A two-dimensional exciton near a dielectric interface in a magnetic field

At the distance d = 0.5 begins a medium with 1/9 times the permittivity, so v = 1/r + 0.8/√(r² + 1). In excitonic units the relative motion in the continuum plane has H = −½∇² + V, with V = −v + 0.005r² for equal masses and zero pseudomomentum in a field B = 0.2. Enclose E, the lowest level with angular momentum m = 2.

Bounds are rounded outwards (lower ones down, upper ones up), and coefficients so as to lower each tangent and raise the parabola. Gaps and percentages come from the printed numbers.

On radial functions, with measure r dr, H = −½(d²/dr² + (1/r)d/dr) + 2/r² + V. Near 0, v ≈ 1/r + 0.8, and far out v ≈ 1.8/r − 0.4/r³. Since V ≥ −1.8/r, the Coulomb level with no nodes, n = 5/2, gives E ≥ −1.8²/(2·2.5²) = −162/625. V is convex in 1/r, so it lies above its tangent at r = 3.2, 0.1323 − 2.024/r. Hence E ≥ 0.1323 − 2.024²/(2·2.5²) ≥ −0.1955. V is concave in r², so it lies below the parabola −0.676 + 0.01956r² that touches at r = 3.9. Its frequency is ω = √0.03912, so E ≤ −0.676 + 3ω ≤ −0.082.

The positive function ψ = r² (r + 13)^(16.9) exp(−1.84r) has
  Hψ/ψ = V − 1.6928 + 1.35/r + 34.346/(r + 13) − 134.355/(r + 13)².
Interval arithmetic shows that this exceeds −0.165 everywhere, so by Barta's theorem E does too.
Some values, each from the unrounded v:
r | r·v | V | tangent | parabola | Hψ/ψ
0.1 | 1.08 | −10.8 | −20.1 | −0.676 | 2.85
0.4 | 1.30 | −3.24 | −4.93 | −0.673 | 0.255
0.9 | 1.54 | −1.70 | −2.12 | −0.660 | −0.119
2 | 1.72 | −0.838 | −0.880 | −0.598 | −0.163
3 | 1.76 | −0.541 | −0.542 | −0.500 | −0.162
4 | 1.78 | −0.364 | −0.374 | −0.363 | −0.164
5 | 1.78 | −0.232 | −0.273 | −0.187 | −0.161
9 | 1.80 | 0.206 | −0.0926 | 0.908 | −0.0537
20 | 1.80 | 1.91 | 0.0311 | 7.15 | 1.20

Temple's E ≥ ⟨H⟩ − variance/(ρ − ⟨H⟩) needs a floor ρ under all but one level of m = 2. The tangent at r = 4.5, with n = 7/2, gives 0.2955 − 2.656²/(2·3.5²) ≥ 0.0075. That is used as ρ. The trial φ = r² (1 + 0.6r)exp(−r) has Hφ = r² (1 − 0.3r)exp(−r) + (V + 1/r)φ, so ⟨H⟩ ≈ 0.32100 − 0.55686 + 0.07693 = −0.15893, the first term being kinetic, with variance 7.06e-4. Subtracting 7.06e-4/0.166 gives E ≥ −0.1632.

Lehmann's and Ritz's bounds from r² (1 + (α − 0.4)r)exp(−αr), with a geometric sequence of α chosen afresh in each row. The moments (uncertified) are Ritz's, and the variance is that of the mixture with the highest Temple bound. Gaps are relative to the last ⟨v⟩.
functions | first α | ratio | ⟨r⟩ | ⟨v⟩ | variance | lower | upper | gap/⟨v⟩ | seconds, given the α
1 | 1 | – | 3.67 | 0.557 | 7.1e-4 | −0.1632 | −0.1589 | 0.0075 | 0.007
2 | 0.75 | 1.3 | 3.52 | 0.575 | 2.1e-4 | −0.1617 | −0.1604 | 0.0023 | 0.01
3 | 0.63 | 1.2 | 3.52 | 0.572 | 6.1e-5 | −0.16100 | −0.16065 | 6.1e-4 | 0.01
5 | 0.7 | 1.2 | 3.53 | 0.570 | 7.6e-6 | −0.160773 | −0.160729 | 7.7e-5 | 0.01
8 | 0.5 | 1.2 | 3.53 | 0.570 | 1.3e-7 | −0.16073483 | −0.16073404 | 1.4e-6 | 0.02
12 | 0.7 | 1.2 | 3.53 | 0.570 | 1.6e-8 | −0.160734201 | −0.160734105 | 1.7e-7 | 0.03

So −0.160734201 ≤ E ≤ −0.160734105. Half of the variance comes from r < 7.4 with one function, and from r < 6.4 with 12. Relative to ⟨v⟩, the earlier lower bounds fall short of the best upper one by 17% (Coulomb), 6.1% (tangent) and 0.75% (Barta).

Some low levels:
m, level | tangent | parabola | lower | upper
0, 1 | −2.779 | −1.09 | −2.70850 | −2.70849
1, 1 | −0.6 | −0.348 | −0.54610 | −0.54609
0, 2 | −0.6 | −0.082 | −0.47368 | −0.47367
2, 1 | −0.1955 | −0.082 | −0.16074 | −0.16073
1, 2 | −0.1955 | 0.0878 | −0.09585 | −0.09582
0, 3 | −0.1955 | 0.2288 | −0.05025 | −0.05023
So 2p lies at least 0.0724 below 2s.